A particle in a convex pentagon

The vertices are A(0, 0), B(2, 0), C(4, 3), D(2, 3) and E(0, 2). Bound the lowest eigenvalue λ of the continuum −∇² with hard walls.

Bounds are rounded outwards (lower ones down, upper ones up), and mean energies are rounded up. Gaps and errors come from the printed bounds.

Each side has a linear function d that vanishes on it, and a point's distance from it is d/|∇d|.

side | function | length | value at (3/2, 3/2) | length/distance
AB | d₁ = y | 2 | 3/2 | 4/3
BC | d₂ = 2y + 6 − 3x | √13 | 9/2 | 26/9
CD | d₃ = 3 − y | 2 | 3/2 | 4/3
DE | d₄ = x + 4 − 2y | √5 | 5/2 | 2
EA | d₅ = x | 2 | 3/2 | 4/3

The area is S = 8, the perimeter P = 11.842, and the last column adds up to Q = 8.8889. As 4d₁ + d₂ + 3d₄ = 18, the inradius is R ≤ 18/(4 + √13 + 3√5) ≤ 1.258. With j = 2.4048255… the first zero of J₀, the classical inequalities for convex regions give:

name | inequality | bound
Hersch | λ ≥ (π/2R)² | 1.559
Makai | λ ≥ (πP/4S)² | 1.351
Faber–Krahn | λ ≥ πj²/S | 2.271
Pólya–Szegő | λ ≤ j²Q/2S | 3.213
Pólya | λ ≤ (πP/2S)² | 5.407

Next, |∇ψ|² = (1/10)(∂xψ + 3∂yψ)² + (1/10)(3∂xψ − ∂yψ)². The longest chords in these directions are 1×(1, 3) (between D and (1, 0)) and (10/11)×(3, −1) (between E and (30/11, 12/11)). On a chord t×v, the squared derivative along v costs at least π²/t², so λ ≥ π²(1/10 + 121/1000) ≥ 2.181.

Barta's bound is the infimum of −∇²φ/φ for a positive φ. With φ = d₁^0.4 d₂^0.8 d₃^0.3 d₄^0.7 d₅^0.6 that ratio is

0.24/d₁² + 2.08/d₂² + 0.21/d₃² + 1.05/d₄² + 0.24/d₅² − 1.28/(d₁d₂) + 0.24/(d₁d₃) + 1.12/(d₁d₄) + 0.96/(d₂d₃) + 7.84/(d₂d₄) + 2.88/(d₂d₅) − 0.84/(d₃d₄) − 0.84/(d₄d₅).

Exact Bernstein coefficients on 11 triangles show it to be at least 1.58. At (1.3, 1.4), where d = (1.4, 4.9, 1.6, 2.5, 1.3), it is 1.588. This bound is below Faber–Krahn's.

Crouzeix–Raviart elements prove λ₂ ≥ 5.30, so Temple's bound is mean − variance/(5.30 − mean). The trial states are d₁d₂d₃d₄d₅ times a polynomial. The mean energy and variance below belong to the polynomial that is best for Temple, and Rayleigh's upper bound has its own.

degree | terms | mean | variance | Temple | Rayleigh | gap/Rayleigh | time
0 | 1 | 3.118 | 5.982 | 0.376 | 3.118 | 88% | 7 ms
1 | 3 | 2.892 | 2.07 | 2.032 | 2.830 | 28% | 7 ms
2 | 6 | 2.802 | 1.653 | 2.140 | 2.749 | 22% | 6 ms
4 | 15 | 2.996 | 1.125 | 2.507 | 2.732 | 8.2% | 10 ms
6 | 28 | 3.055 | 1.047 | 2.588 | 2.728 | 5.1% | 20 ms
8 | 45 | 3.0672 | 0.981 | 2.627 | 2.7261 | 3.6% | 30 ms

Lehmann–Goerisch with 546 quintic finite-element functions gives 2.724665 ≤ λ ≤ 2.724668. Measured from the latter, Temple's error at degree 8 is about 68 times Rayleigh's. At D, with 153.4°, ψ grows as r^1.17, but these polynomials as r².